Choosing N-representability conditions beyond P, Q and G: the valence electrons of AlSe at 3.00 Å

AlSe, with its nuclei 3.00 Å apart along z. We keep 9 electrons in 8 localized ROHF/def2-SVP orbitals of the doublet, and freeze the other 38. Filled in the mean field: 1 = s(Se), 2 = s(Al), 3 = px(Se), 4 = py(Se). Half filled: 5 = σ(Al–Se). Empty: 6 = px(Al), 7 = py(Al), 8 = σ*(Al–Se).

H = Σ h_pq E_pq + ½ Σ (pq|rs)(E_pq E_rs − δ_qr E_ps), where E_pq = a_p†a_q + b_p†b_q, and a and b annihilate up and down electrons. Our bounds are for this finite model, defined by these rounded integrals, with h_pq = h_qp, (pq|rs) = (qp|rs) = (rs|pq) and all others zero. Repulsion integrals under 8 were replaced by their mean field. All energies are in millihartree.
h11 = −3368, h22 = −2049, h33 = −2735, h44 = −2735, h55 = −2678, h66 = −1798, h77 = −1798, h88 = −2060, h12 = −40, h15 = −59, h18 = 179, h25 = −265, h28 = −163, h36 = 214, h47 = 214, h58 = 343
(11|11) = 470, (11|22) = 173, (11|33) = 406, (11|44) = 406, (11|55) = 377, (11|66) = 179, (11|77) = 179, (11|88) = 250, (22|22) = 357, (22|33) = 172, (22|44) = 172, (22|55) = 210, (22|66) = 311, (22|77) = 311, (22|88) = 293, (33|33) = 391, (33|44) = 348, (33|55) = 326, (33|66) = 180, (33|77) = 174, (33|88) = 229, (44|44) = 391, (44|55) = 326, (44|66) = 174, (44|77) = 180, (44|88) = 229, (55|55) = 348, (55|66) = 200, (55|77) = 200, (55|88) = 260, (66|66) = 301, (66|77) = 268, (66|88) = 258, (77|77) = 301, (77|88) = 258, (88|88) = 288
(13|13) = 86, (14|14) = 86, (15|15) = 79, (18|18) = 25, (25|25) = 26, (26|26) = 64, (27|27) = 64, (28|28) = 51, (34|34) = 22, (35|35) = 20, (36|36) = 20, (45|45) = 20, (47|47) = 20, (58|58) = 59, (67|67) = 16, (68|68) = 16, (78|78) = 16
(11|15) = −11, (11|18) = −40, (11|25) = 49, (11|28) = 20, (11|36) = −57, (11|47) = −57, (11|58) = −94, (22|15) = 35, (22|25) = −22, (22|28) = 10, (22|36) = 30, (22|47) = 30, (22|58) = 58, (33|18) = −31, (33|25) = 40, (33|28) = 21, (33|36) = −52, (33|47) = −42, (33|58) = −69, (44|18) = −31, (44|25) = 40, (44|28) = 21, (44|36) = −42, (44|47) = −52, (44|58) = −69, (55|18) = −20, (55|25) = 40, (55|28) = 22, (55|36) = −30, (55|47) = −30, (55|58) = −59, (66|15) = 27, (66|25) = −14, (66|28) = 16, (66|36) = 26, (66|47) = 20, (66|58) = 39, (77|15) = 27, (77|25) = −14, (77|28) = 16, (77|36) = 20, (77|47) = 26, (77|58) = 39, (88|15) = 31, (88|18) = −13, (88|28) = 20, (88|58) = 18
(12|15) = 12, (13|16) = −21, (13|26) = 8, (13|38) = −8, (14|17) = −21, (14|27) = 8, (14|48) = −8, (15|18) = −33, (15|28) = 11, (15|36) = 12, (15|47) = 12, (15|58) = 21, (18|58) = 11, (23|26) = 13, (24|27) = 13, (25|28) = 27, (25|36) = −10, (25|47) = −10, (25|58) = −20, (26|56) = −9, (26|68) = 9, (27|57) = −9, (27|78) = 9, (36|47) = 16, (36|58) = 27, (47|58) = 27

How cheaply can we bound the energy E of the lowest doublet to within 1.5? The variational 2-RDM (two-electron reduced density matrix) lower bound, or bootstrap, is a semidefinite program. Its unknowns are the one- and two-body moments (expectation values), and it minimizes ⟨H⟩ under conditions that the true state meets. The moments that it finds, the minimizer, need not be those of any state. They can be taken real, and averaged over spin rotations and the changes of orbitals' signs that leave H unchanged. For an open shell, averaging over rotations makes the program smaller but the bound weaker. We start with the sum rules ⟨N⟩ = 9, ⟨E_pq N⟩ = 9⟨E_pq⟩ and ⟨S²⟩ = ¾, and with ⟨O†O⟩ ≥ 0 for every O that removes two electrons (the P condition), adds two (Q) or moves one (G). At each step we try further conditions, going on to larger ones, up to a limit, if none gains much. We shortlist them by their results, and from that list keep the cheapest that meets the target, or else the cheapest that gains at least two thirds as much as the best.

For orbital 1, say, α1 = a1†a1, β1 = b1†b1, α1′ = 1 − α1, n1 = E11, m1 = 2 − n1, S1 is its spin, and s1 and d1 project on single and double occupation. A configuration lists the number of electrons in each orbital. The upper bound comes from a trial state, here an equal mixture of the two degenerate lowest doublet eigenvectors, at −14258.09. Its main configurations, with their weights rounded down, are 22212000 46.3%, 22122000 46.3%, 20122200 0.77%, 20212020 0.77%, 20212200 0.73%, 20122020 0.73%. Numbers are computed in floating point unless they are called proved. Proved bounds are rounded outwards. Unproved energies and gains can be off by 1 in their last digit, as we round them so that they add up. Working uses the printed numbers, an expectation value given without working uses the unrounded moments, and a 0 may be a small number rounded.

Step 1. P, Q and G give −14276.48, which leaves a gap of 18.39. We show a few of the moments, rounded, in units of 10⁻³. We mostly pick ones that differ a lot from the trial state's, or that a test below depends on.
moment | meaning | trial state | minimizer
d8 | σ*(Al–Se) doubly occupied | 18 | 32
m5 | holes in σ(Al–Se) | 43 | 121
m2m5 | holes in s(Al) times holes in σ(Al–Se) | 7 | 99
m2n8 | holes in s(Al) times electrons in σ*(Al–Se) | 21 | 130
S5·S8 | spin correlation of σ(Al–Se) and σ*(Al–Se) | −9 | −23
E85 | an electron from σ(Al–Se) to σ*(Al–Se) | 13 | −62
E63E85 | electrons from px(Se) to px(Al) and from σ(Al–Se) to σ*(Al–Se) | −122 | −241
Against the trial state, the minimizer changes the terms of H that move no electrons by +28.2. Among the others, it saves most on moving an electron from σ(Al–Se) to σ*(Al–Se) (−9.2), then two electrons from px(Se) and σ(Al–Se) to px(Al) and σ*(Al–Se) (−6.4), then two electrons from py(Se) and σ(Al–Se) to py(Al) and σ*(Al–Se) (−6.4).

Erdahl's T1 condition is ⟨O†O + OO†⟩ ≥ 0 for any sum O of products of three annihilators. The three-body terms cancel. T2 is like T1, but for products of a creator followed by two annihilators. The negative eigenvalues of the whole T1 matrix, over spin orbitals, add up to −722 in those units, with most weight on products of the orbitals 258 (10%), 236 (7%), 247 (7%) and 336 (5%). Those of T2 add up to −3047, led by 6†36 (3%), 7†47 (3%), 6†47 (3%) and 7†36 (3%).

To find the numbered tests, we scan thousands of simple inequalities at the minimizer, and pick a few that it breaks, favouring short ones with a large estimated gain.

(1) W = S5·S8 − S7·S8 vanishes unless σ*(Al–Se) has an unpaired electron. If only orbital 5 has one too, W ≥ −¾, and if only 7 has, W ≥ −¼. If both have, W is 0 in the quartet and ±½√3 in the doublets. So, rounding down, W ≥ −⅞ s8.
⟨⅞ s8 + S5·S8 − S7·S8⟩ = ⅞(21) + (−23) − 8 ≈ −12.6, which is impossible. The trial state gives 2.2. Mixing in 12.6/14.8 ≈ 85% of the trial state would repair it, so alone it can close at most that much of the gap.

(2) The spin of σ(Al–Se) can couple to σ*(Al–Se) only while that holds one electron, and S5·S8 is −¾ in a singlet and ¼ in a triplet. So S5·S8 ≥ −¾ s8.
⟨¾ s8 + S5·S8⟩ = ¾(21) + (−23) = −7.25, which is impossible. The trial state gives 0.8.

Braces limit O to some orbitals. Three sets in braces give the orbitals for each of O's three factors. Doublet or quartet limits O to that spin. We can ask that a few orbitals have a positive reduced density matrix, with only the electron numbers and spins that the other orbitals can complete. Its higher moments are new unknowns, shared with any other condition on those orbitals.
A condition's cost is its number of Lagrange multipliers: one for an equation or inequality, and r(r + 1)/2 for each spin block with r rows, which makes 6304 for P, Q and G. Its least eigenvalue is that of its matrix at the current minimizer, in the moments' units, with a row for each distinct product of operators. Its gain is the rise in the bound when we add it and solve again. A density matrix has a row for each allowed state. Higher moments are chosen to make the least eigenvalue as large as possible, even where kept conditions share them.
To search for good orbitals for a type of condition, we estimate the gains of many choices, solve with up to three of the most promising, and list the best. Other candidates may just take the orbitals of a numbered test. In all we solve with 12 conditions, and list 8.
condition | cost | least eigenvalue | gain
(1) alone | 1 | – | 0.31
density matrix of {5,8} | 15 | −1.8 | 0.30
T2 on {5,8} | 39 | −5.0 | 0.19
(2) for every choice of orbitals | 56 | – | 0.55
density matrices of {2,5,8}, {4,6,7}, {5,6,8} and {5,7,8} | 420 | −1.4 | 3.86
T1 on {2,5,6,7,8} | 875 | −23 | 2.18
density matrix of {2,5,6,8} | 944 | −0.40 | 3.32
doublet T1 on {2,5}{4,6,7}{3,5,7,8} | 946 | −20 | 1.21
We keep the density matrices of {2,5,8}, {4,6,7}, {5,6,8} and {5,7,8}, and the gap falls to 14.53.

Step 2.
moment | meaning | trial state | minimizer
d6 | px(Al) doubly occupied | 18 | 33
m5 | holes in σ(Al–Se) | 43 | 91
S3·S6 | spin correlation of px(Se) and px(Al) | −4 | −41
E63E74 | electrons from px(Se) to px(Al) and from py(Se) to py(Al) | −29 | −245
E63E85 | electrons from px(Se) to px(Al) and from σ(Al–Se) to σ*(Al–Se) | −122 | −229

The negative eigenvalues of T1 add up to −406, led by 267 (14%), 236 (13%), 458 (6%) and 226 (5%). Those of T2 add up to −1634, led by 6†36 (6%), 7†36 (3%), 2†26 (3%) and 2†27 (2%).

(3) X = α3′ + β6 − α6 takes integer values, so X(X − 1) ≥ 0.
⟨½X(X − 1)⟩ = ⟨α6 − α3′α6 + α3′β6 − α6β6⟩ = 44 − 42 + 14 − 33 = −17, which is impossible. The trial state gives 2.5.

T2′ extends T2 by letting each of its two squares add its own single annihilators, on any of the same orbitals, to O.
We solve with 20 conditions, and list 11.
condition | cost | least eigenvalue | gain
T2 on {3,6} | 39 | −17 | 0.36
(3) for every choice of orbitals | 56 | – | 0.35
density matrix of {2,3,6} | 105 | −1.2 | 0.61
T1 on {2,3,4,6,7} | 875 | −15 | 1.00
density matrix of {2,5,6,8} | 944 | −0.15 | 0.40
density matrix of {3,4,6,7} | 944 | −0.43 | 2.57
T2 on {2,5,6}†{2,3,6}{2,6,7} | 1074 | −18 | 0.68
doublet T1 on {2,3,7}{2,6,7}{3,4,5,6} | 1081 | −16 | 1.03
T2′ on {2,6,7}†{2,3,6}{4,6,7} | 2191 | −18 | 1.04
T2 on {2,6,7}†{3,6,7}{2,4,6,7} | 2208 | −18 | 0.82
T1 on {2,3,4,6,7,8} | 2695 | −16 | 1.57
The last addition has cut the gain of the density matrix of {2,5,6,8} from 3.32 to 0.40. We keep the density matrix of {3,4,6,7}, and the gap falls to 11.96.

Step 3. The unit is now 10⁻⁴.
moment | meaning | trial state | minimizer
m5 | holes in σ(Al–Se) | 429 | 1122
m2n6 | holes in s(Al) times electrons in px(Al) | 682 | 1167
m2n8 | holes in s(Al) times electrons in σ*(Al–Se) | 210 | 921
E63E85 | electrons from px(Se) to px(Al) and from σ(Al–Se) to σ*(Al–Se) | −1217 | −2166
E74E85 | electrons from py(Se) to py(Al) and from σ(Al–Se) to σ*(Al–Se) | −1217 | −2166

The negative eigenvalues of T1 add up to −1546, led by 267 (13%), 228 (11%), 258 (9%) and 226 (6%). Those of T2 add up to −7392, led by 2†26 (4%), 2†27 (4%), 2†28 (4%) and 2†23 (3%).

(4) X = β6 + β7 + α8 − α2′ takes integer values, so X(X − 1) ≥ 0.
⟨½X(X − 1)⟩ = ⟨α2′ − α2′β6 − α2′β7 − α2′α8 + β6β7 + β6α8 + β7α8⟩ = 542 − 307 − 307 − 233 + 67 + 71 + 71 = −96, which is impossible. The trial state gives 48.

We solve with 13 conditions, and list 9.
condition | cost | least eigenvalue | gain
doublet T1 on {1,2}{3,4,7}{4,6,7} | 406 | −75 | 0.35
T2 on {1,5,8} | 423 | −6.7 | 0.10
T2 on {1,2,8}†{1,8}{2,5,8} | 681 | −14 | 0.24
density matrix of {2,6,7,8} | 944 | −2.4 | 2.03
density matrices of {1,2,5,8} and {2,6,7,8} | 1888 | −2.4 | 3.09
T1 on {2,3,5,6,7,8} | 2695 | −103 | 0.67
T1 on {2,3,4,6,7,8} | 2695 | −75 | 0.48
quartet T2 on {1,2,3,5,6,8} | 4095 | −60 | 0.48
doublet T1 on {4,6,7,8}{2,3,4,5,6,7}{2,4,5,6,7,8} | 5050 | −133 | 1.40
We keep the density matrices of {1,2,5,8} and {2,6,7,8}, and the gap falls to 8.87.

Step 4.
moment | meaning | trial state | minimizer
m5 | holes in σ(Al–Se) | 429 | 985
S2·S3 | spin correlation of s(Al) and px(Se) | −1 | −111
S2·S4 | spin correlation of s(Al) and py(Se) | −1 | −111
E85 | an electron from σ(Al–Se) to σ*(Al–Se) | 126 | −339
E63E85 | electrons from px(Se) to px(Al) and from σ(Al–Se) to σ*(Al–Se) | −1217 | −1958
Against the trial state, the minimizer changes the terms of H that move no electrons by +17.6. Among the others, it saves most on moving an electron from σ(Al–Se) to σ*(Al–Se) (−4.5), then two electrons from px(Se) and σ(Al–Se) to px(Al) and σ*(Al–Se) (−4.0), then two electrons from py(Se) and σ(Al–Se) to py(Al) and σ*(Al–Se) (−4.0).

The negative eigenvalues of T1 add up to −413, led by 267 (10%), 168 (6%), 178 (6%) and 226 (6%). Those of T2 add up to −2154, led by 2†26 (6%), 2†27 (6%), 2†23 (6%) and 2†24 (6%).

We solve with 12 conditions, and list 10.
condition | cost | least eigenvalue | gain
density matrices of {2,3,5}, {2,3,6}, {2,4,5} and {2,4,7} | 420 | −1.9 | 0.18
density matrix of {2,6,7,8} | 944 | 0.04 | 0.00
density matrix of {2,4,5,7} | 944 | −0.92 | 0.25
T2 on {2,4,5,7} | 2380 | −41 | 0.02
doublet T1 on {2,6,7,8}{2,3,4,5,7,8}{2,4,5,6,7,8} | 5050 | −37 | 0.17
T2 on {1,3,4,5,8} | 9150 | −3.5 | 0.06
all of T1 | 15792 | −42 | 0.47
T2′ on {1,2,5,6,8}†{1,2,5,6}{1,2,3,6,8} | 16513 | −48 | 0.09
T2 on {2,3,4,5,6,7} | 27531 | −45 | 0.15
T2′ on {1,2,3,5,6,7}†{2,6,7,8}{2,3,4,5,6,7,8} | 38782 | −113 | 1.72
We keep T2′ on {1,2,3,5,6,7}†{2,6,7,8}{2,3,4,5,6,7,8}, and the gap falls to 7.15.

In one more step we solve with 4 conditions, but the one that we would keep narrows the gap by only 3%. We stop without it.

These four additions cost 42034, and fall short of the target. Leaving out each addition in turn would lose 0.00, 1.07, 0.59 and 1.72. For comparison, P, Q and G would leave 12.37 with all of T1 at a cost of 15792, or 2.27 with all of T2′ at a cost of 164856.

For the member of the multiplet with Sz = S, which S₊ annihilates, instead of the average over rotations, P, Q and G alone would cost 18200 and leave an energy gap of 13.92.

For the conditions that we kept, the Lagrange multipliers write H as a constant plus terms with nonnegative expectation values (a sum-of-squares certificate, too long to print). Rounding them and the trial state, checking in exact arithmetic and rounding the result outwards proves −14265.24 ≤ E ≤ −14258.08.
Evaluating the certificate in the trial state shows where the remaining gap is, rounded so as to add up: 0.47 in P, 0.81 in Q, 3.51 in G, 0.04 in the density matrices of {2,5,8}, {4,6,7}, {5,6,8} and {5,7,8}, 0.88 in the density matrix of {3,4,6,7}, 0.57 in the density matrices of {1,2,5,8} and {2,6,7,8} and 0.87 in T2′ on {1,2,3,5,6,7}†{2,6,7,8}{2,3,4,5,6,7,8}.